Is there a complete gap above band 2 of an orthorhombic lattice with space group Pccm?

An atom in the infinite continuum has H = −∇² + V with

V = −0.8 cos x + 0.4 cos y + 0.5 sin x sin y cos z.

The coordinates are the phases bᵢ·r of the cell's reciprocal basis, so ∇² = ∂x² + 1.5∂y² + 2∂z², with energies in units of ħ²b₁²/2m. Reciprocal vectors G = (h, j, l) have integer entries, and |G|² = h² + 1.5j² + 2l². Bound Δ = min E₃(k) − max E₂(k), over the whole Brillouin zone of the primitive cell.

Bounds are rounded outwards (lower ones down, upper ones up), and squared distances are rounded up. Percentages and bounds on Δ come from the printed numbers, unless marked “before rounding” or “by slope”.

Term by term V ≥ −(0.8×1 + 0.4×1 + 0.5×1) = −1.7, and subdividing the cell proves V ≥ v = −1.21.

Symmetry and time reversal leave 1/8 of the zone, a polyhedron with corners Γ = (0, 0, 0), X = (1/2, 0, 0), Y = (0, 1/2, 0), Z = (0, 0, 1/2), S = (1/2, 1/2, 0), U = (1/2, 0, 1/2), T = (0, 1/2, 1/2) and R = (1/2, 1/2, 1/2), where |k|² ≤ 9/8. Plane waves up to a cutoff give upper bounds. On the rest H(k) ≥ d(G) = (|G| − |k|max)² − 1.21. If every d exceeds 1.5, subtracting Σ V|G⟩⟨G|V/(d − 1.5) over them (Schur) gives a lower matrix, whose levels below 1.5 are lower bounds at every k. Where a coarse search puts the edges, the two matrices give:

G² up to | waves | least d | E₂ at Γ | E₃ at (1/2, 1/4, 0)
4.5 | 29 | (√5.5 − 1.06)² − 1.21 ≈ 0.4 | ≤ 0.887, no lower bound | ≤ 0.702, no lower bound
9 | 71 | (√9.5 − 1.06)² − 1.21 ≈ 2.9 | [0.88084, 0.88122] | [0.6564, 0.6597]
15.5 | 149 | (√16 − 1.06)² − 1.21 ≈ 7.4 | [0.881110, 0.881115] | [0.658625, 0.658661]

With 149 waves, the symmetry points and corners (not all listed) show that Δ ≤ 0.706 − 0.881 = −0.175:

k | levels for V = 0 | lower bands, roughly | E₂ | E₃
Γ | 0, 1 (×2) | −0.32 | [0.881, 0.882] | [1.151, 1.152]
X | 1/4 (×2), 7/4 (×4) | −0.27 | [0.492, 0.493] | [1.257, 1.258]
Y | 3/8 (×2), 11/8 (×4) | −0.10 | [0.292, 0.293] | [1.092, 1.093]
Z | 1/2 (×2), 3/2 (×4) | 0.18 | [0.180, 0.181] | [1.354, 1.355]
S | 5/8 (×4) | −0.06 | [0.338, 0.339] | [0.705, 0.706]

In between, use that H(k) − |k|² is affine in k. Cut the domain into six cells and freeze the two lowest states of each centre. Their top Ritz value is at least E₂ and convex in k, so the corners prove E₂ ≤ 1.728:

corners | top Ritz value there
Γ, Z, T, R | 1.709, 0.215, 0.512, 0.684
Γ, Z, U, R | 1.728, 0.233, 0.304, 0.652
Γ, Y, T, R | 1.258, 0.304, 0.800, 0.972
Γ, Y, S, R | 1.296, 0.341, 0.413, 0.911
Γ, X, U, R | 1.007, 0.502, 0.996, 1.343
Γ, X, S, R | 1.026, 0.520, 0.817, 1.314

For E₃, cut the domain afresh, and in each cell add to the lower matrix a large multiple of the projector on the centre's two lowest states. That has rank two, so the least eigenvalue μ is still at most E₃. For any point c, μ − |k − c|² is concave in k, so its least value at the corners bounds the whole cell. With rounded entries this gives E₃ ≥ 0.186:

corners | μ there | c | squared distance to c | least difference
Γ, Z, T, R | 0.870, 1.335, 0.677, 0.690 | (0.24, 0.31, 0.31) | 0.394, 0.274, 0.184, 0.194 | 0.476
Γ, Z, U, R | 0.837, 1.307, 0.912, 0.676 | (0.29, 0.29, 0.29) | 0.379, 0.299, 0.259, 0.199 | 0.458
Γ, Y, T, R | 0.871, 1.082, 0.393, 0.440 | (0.2, 0.39, 0.39) | 0.573, 0.363, 0.083, 0.133 | 0.298
Γ, Y, S, R | 0.837, 1.048, 0.635, 0.439 | (0.34, 0.34, 0.34) | 0.521, 0.386, 0.296, 0.116 | 0.316
Γ, X, U, R | 1.023, 1.254, 0.226, 0.442 | (0.5, 0.11, 0.5) | 0.769, 0.519, 0.019, 0.229 | 0.207
Γ, X, S, R | 1.022, 1.237, 0.231, 0.441 | (0.5, 0.5, 0.15) | 0.670, 0.420, 0.045, 0.245 | 0.186

Conversely, E₂ ≥ 0.9788 at about (0, 0.125, 0.199) and E₃ ≤ 0.5921 at about (0.488, 0.283, 0), both found by the bisection below, so Δ ≤ −0.3867. The slack is the distance to that, as a share of its size. Now bisect the worst cell repeatedly, each half keeping its parent's bound if that is better. Here the corner values and distances aren't rounded. For comparison, the last column uses only that √(E + 1.21) has slope at most 1 in k, with at least as many cells.

cells | max E₂ ≤ | min E₃ ≥ | Δ ≥ | slack | time | Δ ≥, by slope
6 + 6 | 1.728 | 0.189 | −1.539 | 298% | 0.1 s | −3.374
8 + 8 | 1.700 | 0.216 | −1.484 | 284% | 0.2 s | −3.119
40 + 40 | 1.038 | 0.439 | −0.599 | 55% | 1.3 s | −1.672
200 + 200 | 1.003 | 0.575 | −0.428 | 11% | 6.3 s | −0.963
800 + 800 | 0.9796 | 0.5905 | −0.3891 | 0.62% | 26 s | −0.630

So −0.3891 ≤ Δ ≤ −0.3867, and the bands overlap. Before rounding, the cutoff's uncertainty in the two levels behind the upper bound makes up 1.8% of this interval. Discarding the cells whose bounds rule them out puts the maximum within 0.037 of (0, 0.125, 0.199), up to symmetry. The symmetry points and corners alone overestimate Δ by at least 0.705 − 0.882 + 0.3867 = 0.2097.

The same proof at other depths gives:

V scaled by | max E₂ | min E₃ | Δ
0.5 | [1.107, 1.124] | [0.611, 0.620] | [−0.513, −0.487]
1 | [0.9788, 0.9796] | [0.5905, 0.5921] | [−0.3891, −0.3867]
1.5 | [0.794, 0.799] | [0.311, 0.379] | [−0.488, −0.415]
2 | [0.574, 0.588] | [0.065, 0.102] | [−0.523, −0.472]